Rydberg blockade on a 36-site patch of the maple-leaf lattice, at detuning Δ = 1

36 atoms sit on a triangular grid of spacing 1 (dots are empty):
   .   1   .   .   .   .   .
 .   .   2   3   4   5   .
   6   7   8   9  10   .   .
 .  11  12   .  13  14  15
   .  16  17  18  19   .   .
20  21  22  23  24   .   .
  25  26   .  27  28  29  30
 .  31  32  33  34  35   .
   .   .   .   .   .  36   .
A radius of 1.3 blockades 69 pairs. No such pair may be doubly excited. In units of half the Rabi frequency, H = −Σ σˣᵢ − Δk on the allowed configurations, where k counts excited atoms and Δ = 1. Bound the lowest energy E₀.

Bounds, including those on Hψ/ψ, ⟨k⟩ and the cliques' levels, are rounded outwards (lower ones down, upper ones up). Widths come from the printed bounds.

Keeping the blockade only inside the cliques {1,2}, {3,8,9}, {4,5,10}, {6,7,11}, {12,16,17}, {13,18,19}, {14,15}, {20,21,25}, {22,23}, {24,27,28}, {26,31,32}, {29,30}, {33,34}, {35,36} enlarges the space, which can only lower the energy. Each clique is then a superatom whose drive grows as √size, with lowest level −(1 + √(1 + 4×3))/2 > −2.303 and −(1 + √(1 + 4×2))/2 = −2, so E₀ ≥ −8×2.303 − 6×2 = −30.424. Keeping it inside the larger parts {1…18} and {19…36}, with 2091 and 2518 states, certified diagonalization gives E₀ ≥ −13.381 − 14.020 = −27.401.

Off-diagonal elements are ≤ 0, so E₀ ≥ min Hψ/ψ for any ψ > 0 (Barta). The N(k) configurations with k excitations leave at most F(k) atoms free to be excited. Take ψ = 0.81ᵏ. Then Hψ/ψ (last column) is lowest for an excited set that leaves the most free:
k | N | F | −k/0.81 − k − 0.81F ≥
0 | 1 | 36 | −29.16
1 | 36 | 34 | −29.78
2 | 561 | 32 | −30.39
3 | 4991 | 30 | −31.01
4 | 28,180 | 28 | −31.62
5 | 106,300 | 25 | −31.43
6 | 274,940 | 22 | −31.23
7 | 492,790 | 19 | −31.04
8 | 611,210 | 17 | −31.65
9 | 517,444 | 14 | −31.46
10 | 290,282 | 11 | −31.26
11 | 102,229 | 8 | −31.07
12 | 20,502 | 6 | −31.68
13 | 1950 | 3 | −31.48
14 | 64 | 0 | −31.29
So this ψ gives E₀ ≥ −31.68. From above, ψ = 0.9ᵏ weights the rows by N×0.81ᵏ ≈ 1, 29.2, 368, 2652, 12,131, 37,065, 77,651, 112,735, 113,258, 77,666, 35,292, 10,067, 1635, 126, 3.35. The unrounded weights give ⟨k⟩ ≥ 7.463, so E₀ ≤ −(1 + 2/0.9)⟨k⟩ ≤ −24.04.

Now let ψ be any function of k. Barta gives E₀ ≥ −31.35 if every ratio r(k) = ψ(k+1)/ψ(k) has F(k)r(k) ≤ 31.35 − k − k/r(k−1). Rounding each down:
  r(0) = 31.35/36 → 0.870833
  r(1) = (31.35 − 1 − 1/0.870833)/34 → 0.858872
  r(2) = (31.35 − 2 − 2/0.858872)/32 → 0.844417
  r(3) = (31.35 − 3 − 3/0.844417)/30 → 0.826575
  r(4) = (31.35 − 4 − 4/0.826575)/28 → 0.803955
  r(5) = (31.35 − 5 − 5/0.803955)/25 → 0.805229
  r(6) = (31.35 − 6 − 6/0.805229)/22 → 0.813577
  r(7) = (31.35 − 7 − 7/0.813577)/19 → 0.828737
  r(8) = (31.35 − 8 − 8/0.828737)/17 → 0.805691
  r(9) = (31.35 − 9 − 9/0.805691)/14 → 0.798533
  r(10) = (31.35 − 10 − 10/0.798533)/11 → 0.802457
  r(11) = (31.35 − 11 − 11/0.802457)/8 → 0.830262
  r(12) = (31.35 − 12 − 12/0.830262)/6 → 0.816121
  r(13) = (31.35 − 13 − 13/0.816121)/3 → 0.806996
and finally 31.35 − 14 − 14/0.806996 ≈ 0.0017 ≥ 0. This is a tridiagonal eigenproblem with squared off-diagonals (k+1)F(k) = 36, 68, 96, 120, 140, 150, 154, 152, 153, 140, 121, 96, 78, 42. Rayleigh's upper bound replaces F(k) by its mean (k+1)N(k+1)/N(k), giving 36, 62.3, 80.1, 90.3, 94.3, 93.1, 87.8, 79.4, 68.6, 56.1, 42.6, 28.9, 16.1, 6.43.

Barta's and Rayleigh's bounds, each optimized separately, with parameters counted after symmetry and widths relative to the 10.09 that driving provably gains below −14:
  ψ(k), from the two tridiagonal eigenvalues (14 parameters): [−31.35, −24.09], 72%
The larger parts do better from below, and narrow that to [−27.401, −24.09], 33%.

Elsewhere ψ(k) gives [−8.09, −7.28] at Δ = −4, [−23.29, −17.89] at Δ = 0, [−41.25, −33.01] at Δ = 2 and [−282.09, −280.32] at Δ = 20. For large Δ the ends approach −14Δ − 42/Δ and −14Δ − 6.43/Δ.